Weighted clusters for a compass–Γ-type model on an eight-coordinated hexagonal net, K = (1, 1), Γ = −0.3

Spins 1/2 with Pauli matrices σ = (X, Y, Z) sit on an infinite eight-coordinated hexagonal net. Its 3D cell has three sites (A1 to A3), and A2(−1,−2,0) is A2 shifted by (−1,−2,0) cells. Each cell's twelve bonds form two symmetry classes:
class 1, K₁ = 1: x-bonds A1–A2, A1–A2(−1,−2,0), A1–A3(0,0,−1), A1–A3(−2,−1,−1), A2–A3, A2–A3(−1,1,0) (making separate nets)
class 2, K₂ = 1: y-bonds A1–A2(−2,−2,0), A1–A3(−2,0,−1), A2–A3(0,2,0); z-bonds A1–A2(1,0,0), A1–A3(0,−1,−1), A2–A3(−1,−1,0) (making separate nets)
H = Σ K σᵞᵢσᵞⱼ + Γ Σ (σᵅᵢσᵝⱼ + σᵝᵢσᵅⱼ) counts each bond once, with Γ = −0.3. Here γ is the bond's own axis, and α and β are the other two. Bound the ground-state energy per site, e.

Bounds are rounded outwards (lower ones down, upper ones up). Unless stated otherwise, gaps and percentages come from the printed numbers.

Let k₁, k₂ be the means of ⟨σᵞσᵞ⟩ over each class and g₁, g₂ those of ⟨σᵅσᵝ + σᵝσᵅ⟩ over each class. Then e = 2k₁ + 2k₂ − 0.6 g₁ − 0.6 g₂. A symmetry that permutes the bonds' axes permutes X, Y and Z with them, by a rotation that includes time reversal if the permutation is odd. One bond is diagonal in Bell states, with levels −1, −1, 1.6, 0.4. Term by term, e ≥ −4 × 1 = −4.0000.

Any state bounds e from above. These repeat a unit along the given cell vectors, perhaps with commuting or disjoint gates on top, so that interval arithmetic can evaluate them on the infinite lattice.
optimized unit | repeated by | e ≤
six unentangled spins | (1,0,0) (0,1,0) (0,0,2) | −2.1055
six spins with 24 commuting gates exp(−iθSᶻSᶻ), one a bond, in local axes | (1,0,0) (0,1,0) (0,0,2) | −2.1992
one 12-site cluster | (1,2,0) (1,0,0) (0,0,2) | −2.1334
one 6-site cluster joined by one 4-site and one 2-site gate | (1,0,0) (0,1,0) (0,0,2) | −2.1534

For Anderson's cluster bound, spread one cell's total couplings, 6 for k₁, 6 for k₂, −1.8 for g₁ and −1.8 for g₂, over the matching terms in a cluster, to make an operator W. Averaged over its symmetry copies, ⟨W⟩ = 3e in the ground state, so e ≥ λ/3 for its lowest eigenvalue λ. The weights can be tuned, and other terms added with weights that cancel over equivalent places, since neither changes that average. These are five of 38 clusters tried with tuned weights, each the best trade-off of bound and simplicity in its size range, except IV, picked as a weaker contrast:
I, a class-1 bond with three of its 14 neighbours: A1, A2, A2(1,0,0), A1(2,2,0), A1(−1,0,0)
II, a class-1 bond with five of its 14 neighbours: A1, A2, A1(−1,0,0), A2(−2,−2,0), A2(1,0,0), A1(2,2,0), A1(1,2,0)
III, a class-1 bond with six of its 14 neighbours: A1, A2, A1(−1,0,0), A2(−2,−2,0), A2(1,0,0), A1(2,2,0), A1(1,2,0), A3(−1,−1,0)
IV, a square with four of its 24 neighbours: A1, A2, A1(−1,0,0), A2(−2,−2,0), A2(1,0,0), A2(−3,−2,0), A1(2,2,0), A1(−3,−2,0)
V, a class-1 bond with eight of its 14 neighbours: A1, A2, A1(−1,0,0), A2(−2,−2,0), A2(1,0,0), A1(2,2,0), A1(1,2,0), A2(−1,−2,0), A3, A3(−1,−1,0)

The table has certified lower bounds on e, with the number of free weights in brackets. The gap is from a row's best bound to the best trial state's energy, relative to that energy's magnitude, 2.1992.
cluster | sites | bonds by class | equal weights | tuned weights | added pair terms | added four-site terms | gap | seconds
I | 5 | 2+3 | −2.7531 | −2.6777 (6) | −2.5714 (42) | −2.5695 (78) | 17% | 0.4
II | 7 | 4+4 | −2.5602 | −2.4988 (12) | −2.4337 (99) | not run | 11% | 4
III | 8 | 4+5 | −2.5809 | −2.4736 (14) | −2.4060 (118) | not run | 9.4% | 7
IV | 8 | 4+6 | −2.6722 | −2.5305 (6) | −2.5163 (42) | not run | 14% | 2
V | 10 | 6+5 | −2.5655 | −2.4624 (18) | not run | not run | 12% | 12
On III, tuned weights close 28% of the gap from −2.5809 and added pair terms 18%. The 7 sites of II beat the 8 of IV by 0.0826.

Number the sites of III from 1 to 8. Each row's terms share its weight evenly.
for | terms | equal weight | mean in a ground state of that W | tuned weight
k₁ | 1–2 | 1.5 | −0.556 | 2.24
k₁ | 2–7 | 1.5 | −0.680 | 1.28
k₁ | 3–4 | 1.5 | −0.654 | 1.4
k₁ | 5–6 | 1.5 | −0.865 | 1.08
k₂ | 1–4 | 1.2 | −0.585 | 1.23
k₂ | 1–5 | 1.2 | −0.387 | 1.02
k₂ | 2–3 | 1.2 | −0.566 | 1.49
k₂ | 2–6 | 1.2 | −0.180 | 1.6
k₂ | 2–8 | 1.2 | −0.615 | 0.66
g₁ | 1–2 | −0.45 | 0.407 | 0.32
g₁ | 2–7 | −0.45 | 0.243 | −0.46
g₁ | 3–4 | −0.45 | 0.324 | −0.82
g₁ | 5–6 | −0.45 | 0.084 | −0.84
g₂ | 1–4 | −0.36 | 0.135 | −0.44
g₂ | 1–5 | −0.36 | 0.024 | −0.46
g₂ | 2–3 | −0.36 | 0.110 | −0.49
g₂ | 2–6 | −0.36 | 0.344 | −0.41
g₂ | 2–8 | −0.36 | 0.313 | 0
Equal weights let k₂ be −0.615 on 2–8 but −0.180 on the equivalent 2–6. Tuning gives these two terms the weights 0.66 and 1.6, and both means become −0.404 in a mixture of the tuned W's lowest states. With these rounded weights, interval Cholesky factorization proves W ≥ −7.4209, so e ≥ −2.4737. The table's −2.4736 comes from a separate certificate, with the weights tuned to seven decimals.

That optimum still tells apart operators that the lattice makes equivalent. Added terms equalize the sets (a), (b) and (c) in turn, each the best of up to four tried, using ten of the 104 further free weights.
set | added terms | mean just before its turn | weight
(a) | Y₁Z₂ | 0.125 | 0.02
(a) | Y₂Z₇ | 0.149 | 0
(a) | Z₃Y₄ | 0.858 | 0.11
(a) | Y₅Z₆ | −0.540 | −0.13
(b) | Z₁X₄ | −0.054 | −0.06
(b) | Y₁X₅ | −0.062 | −0.16
(b) | X₂Y₃ | 0.113 | 0.19
(b) | X₂Z₆ | 0.045 | 0.05
(b) | Y₂X₈ | −0.044 | −0.02
(c) | X₁Y₃ | −0.151 | −0.18
(c) | Z₁X₃ | −0.122 | 0.32
(c) | X₆Y₇ | −0.022 | 0.03
(c) | Z₆X₇ | −0.194 | −0.17
The 18 earlier weights are now 3.57, 1.22, 0.69, 0.52, 1.04, 1.06, 1.41, 1.71, 0.78, −1.13, −0.05, −0.27, −0.35, −0.2, −0.29, −0.72, −0.57, −0.02. With this rounding, W ≥ −7.2518, so e ≥ −2.4173, a gain of 0.0564. With unrounded weights, the three steps bring 73%, 22% and 5% of the gain. The table's −2.4060 comes from a separate certificate, with all 118 free weights tuned to seven decimals.

The best lower bound is the table's entry for III with added pair terms, whose certificate isn't printed. So −2.4060 ≤ e ≤ −2.1992, which is 0.0937 to 0.3005 below the unentangled state's −2.1055.
uncertified mean | optimum of cluster III | best trial state | difference × coefficient in e
k₁ | −0.7528 | −0.9124 | −0.3192
k₂ | −0.3644 | −0.1241 | 0.4806
g₁ | 0.0914 | −0.0428 | 0.0805
g₂ | 0.1942 | 0.2531 | −0.0353
The last column adds up to 0.2066, which differs from cluster III's gap of 0.2068 owing to rounding.

Retuning cluster III, without added terms, at other values of Γ gives these bounds, beside its uncertified means:
Γ | e ≥ | k₁ | k₂ | g₁ | g₂
−0.9 | −3.3392 | −0.06 | −0.67 | 0.90 | 0.15
−0.7 | −2.9664 | −0.25 | −0.64 | 0.71 | 0.13
−0.5 | −2.6795 | −0.54 | −0.50 | 0.40 | 0.20
−0.1 | −2.3350 | −0.80 | −0.34 | 0.11 | 0.17
0.1 | −2.3425 | −0.79 | −0.34 | −0.12 | −0.24
0.5 | −2.8531 | −0.57 | −0.40 | −0.41 | −0.50
Used as a trial state at another Γ, the original ground state has energy e + (2g₁ + 2g₂)(Γ + 0.3), which can't be below that row's bound. Since e ≤ −2.1992, Γ = 0.1 gives 2g₁ + 2g₂ ≥ (−2.3425 + 2.1992)/0.4 ≥ −0.359 and Γ = −0.9 gives 2g₁ + 2g₂ ≤ (−3.3392 + 2.1992)/(−0.6) ≤ 1.900.